A moment hierarchy for spins 1 on a polyhedron of 16 triangles and 2 quadrilaterals

All 12 sites have spin s = 1. H = Σ J Sᵢ·Sⱼ over 28 bonds:
J = 1 on the path 1–2–…–12, 1–6, 1–8, 1–9, 2–4, 2–5, 2–6, 3–9, 3–10, 4–10, 4–11, 5–7, 5–11, 6–8, 7–12, 8–12, 9–12, 10–12
It has 531,441 states and 8 site symmetries. Enclose its ground-state energy E₀.

Bounds are rounded outwards (lower ones down, upper ones up). Gaps and percentages come from the printed bounds.

Luttinger–Tisza. As a matrix, J + diag(μ) ⪰ 0 for μ = 1.77 on {1,3,7,11}, 3.26 on {2,5,9,12} and 1.94 on {4,6,8,10}. Then H + ½Σ μSᵢ² is a sum of squares, and E₀ ≥ −½Σ μ s(s+1) = −½(4×1.77×2 + 4×3.26×2 + 4×1.94×2) ≥ −27.880. With s² instead, unentangled states have ⟨H⟩ ≥ −13.940.

Or split H into solvable pieces and their symmetry images, and add up the minima. S(A) sums the spins on the sites A:
  0.5 S₂·S(1,3,4,5,6) ≥ −0.5×1×(5 + 1) = −3; likewise S₅·S(2,4,6,7,11), S₉·S(1,3,8,10,12) and S₁₂·S(7…11)
  0.25 S(1,2,6)² ≥ 0 [8 images]
  0.25 S(1,6,8)² ≥ 0; likewise S(3,4,10)², S(4,10,11)² and S(6,7,8)²
Pairs in several pieces get their full J: 2×0.5 = 1 on 1–2, 1–6, 2–4, 2–5, 4–10 (and pairs equivalent by symmetry). Subtract the squares' s(s+1) terms, 9×2 = 18. So E₀ ≥ −4×3 − 18 = −30. Luttinger–Tisza's optimum would make 0.5 S₂·S(1,3,4,5,6) ≈ −3.26, below its minimum.

From above, couple spins of sizes a and b to c (a ⊗ b → c), step by step. In a coupled state Sᵢ acts as gᵢS(A) (projection theorem), with g = 1 at first. Joining A to B adds the energy K times the product S(A)·S(B), where K = Σ J gᵢgⱼ over the bonds between them:
  Align S(1,3,12) to 3: g = 1/3.
  Align S(2,7,11) to 3: g = 1/3.
  S(1,3,12) with S₉, 3 ⊗ 1 → 2: product (6 − 12 − 2)/2 = −4, K = 3×1×(1/3) = 1, energy −4; g scales by (12 − 4)/6 = 4/3 and −1/3.
  S₄ with S₁₀, 1 ⊗ 1 → 0: product (0 − 2 − 2)/2 = −2, K = 1, energy −2.
  S₆ with S₈, 1 ⊗ 1 → 0: product (0 − 2 − 2)/2 = −2, K = 1, energy −2.
  S(1,3,9,12) with S(2,7,11), 2 ⊗ 3 → 1: product (2 − 6 − 12)/2 = −8, K = 4×1×(1/3)×(4/9) = 16/27, energy −128/27; g scales by (6 − 8)/2 = −1 and 2.
  S(1,2,3,7,9,11,12) with S₅, 1 ⊗ 1 → 0: product (0 − 2 − 2)/2 = −2, K = 3×1×(2/3) = 2, energy −4.
So E₀ ≤ −2×4 − 2×2 − 128/27 = −452/27, with S = 0.

Matrix-product states of spin 0 keeping 10, 30, 100 and 141 multiplets (2 s) certify E₀ ≤ −18.624, −18.993, −19.019 and −19.019. From below, minimize ⟨H⟩ over moments that obey ⟨O†O⟩ ≥ 0 for O in a growing span of operators, and two commutator conditions that any ground state meets. Quadratics are Sᵢ·Sⱼ, Sᵢ×Sⱼ and the symmetric traceless tensors SᵢᵃSⱼᵇ (also with i = j). Gaps are relative to the best trial energy, −19.019:
  the identity and the 12 spins, which is Luttinger–Tisza with the best μ (15 moments, <0.1 s): E₀ ≥ −27.876, gap 47%
  + quadratics on the 28 bonds (199 moments, 0.1 s): E₀ ≥ −20.208, gap 6.3%
  + quadratics on 60 pairs within distance 2 (348 moments, 0.3 s): E₀ ≥ −19.883, gap 4.5%
  + quadratics on all 66 pairs (348 moments, 0.4 s): E₀ ≥ −19.860, gap 4.4%
  + ⟨[H, Sᵢ·Sⱼ×Sₖ]⟩ = 0 (348 moments, 0.3 s): E₀ ≥ −19.836, gap 4.3%
  + ⟨[O†, [H, O]]⟩ ≥ 0 (348 moments, 1 s): E₀ ≥ −19.685, gap 3.5%
  + Sᵢ(Sⱼ·Sₖ) and Sᵢ·Sⱼ×Sₖ on connected sites (3377 moments, 19 s): E₀ ≥ −19.236, gap 1.1%
So −1.6030 ≤ E₀/12 ≤ −1.5849. Entanglement gains at least −13.94 + 19.019 = 5.079, and the enclosure's width, 0.217, is 4.3% of that.

The quadratics gain 8.016 in reaching −19.860. That bound falls to −20.626 (10% of the gain lost) without Sᵢ·Sⱼ, falls to −23.828 (50% of the gain lost) without Sᵢ×Sⱼ and falls to −19.889 (under 1% of the gain lost) without the tensors.

Uncertified mean ⟨Sᵢ·Sⱼ⟩ in the last relaxation (trial state in brackets), for 40 of the 66 pairs:
  distance 1: −1.144 (−1.199) on 8 pairs like 1–2, −0.248 (−0.116) on 8 pairs like 1–6, −0.542 (−0.542) on 8 pairs like 2–4, −0.604 (−0.603) on 2 pairs like 2–5, −1.275 (−1.481) on 2 pairs like 4–10
  distance 2: 0.799 (0.935) on 2 pairs like 1–3, 0.019 (−0.015) on 8 pairs like 1–4
  distance 3: −0.801 (−0.893) on 2 pairs like 1–11
The pieces' gap of 58% arises as the trial state's unrounded correlations give 0.5 S₂·S(1,3,4,5,6) ≈ −2.04 against −3, 0.25 S(1,2,6)² ≈ 0.57 against 0 and 0.25 S(1,6,8)² ≈ 0.64 against 0.

With ⟨H⟩ at most the trial energy, quadratics and commutators certify that in any ground state ⟨Sᵢ·Sⱼ⟩, averaged over the 8 pairs like 1–6, is in [−0.827, 0.014], which leaves its sign open. Likewise S(S+1) ≤ 3.3, so the total spin is at most 1.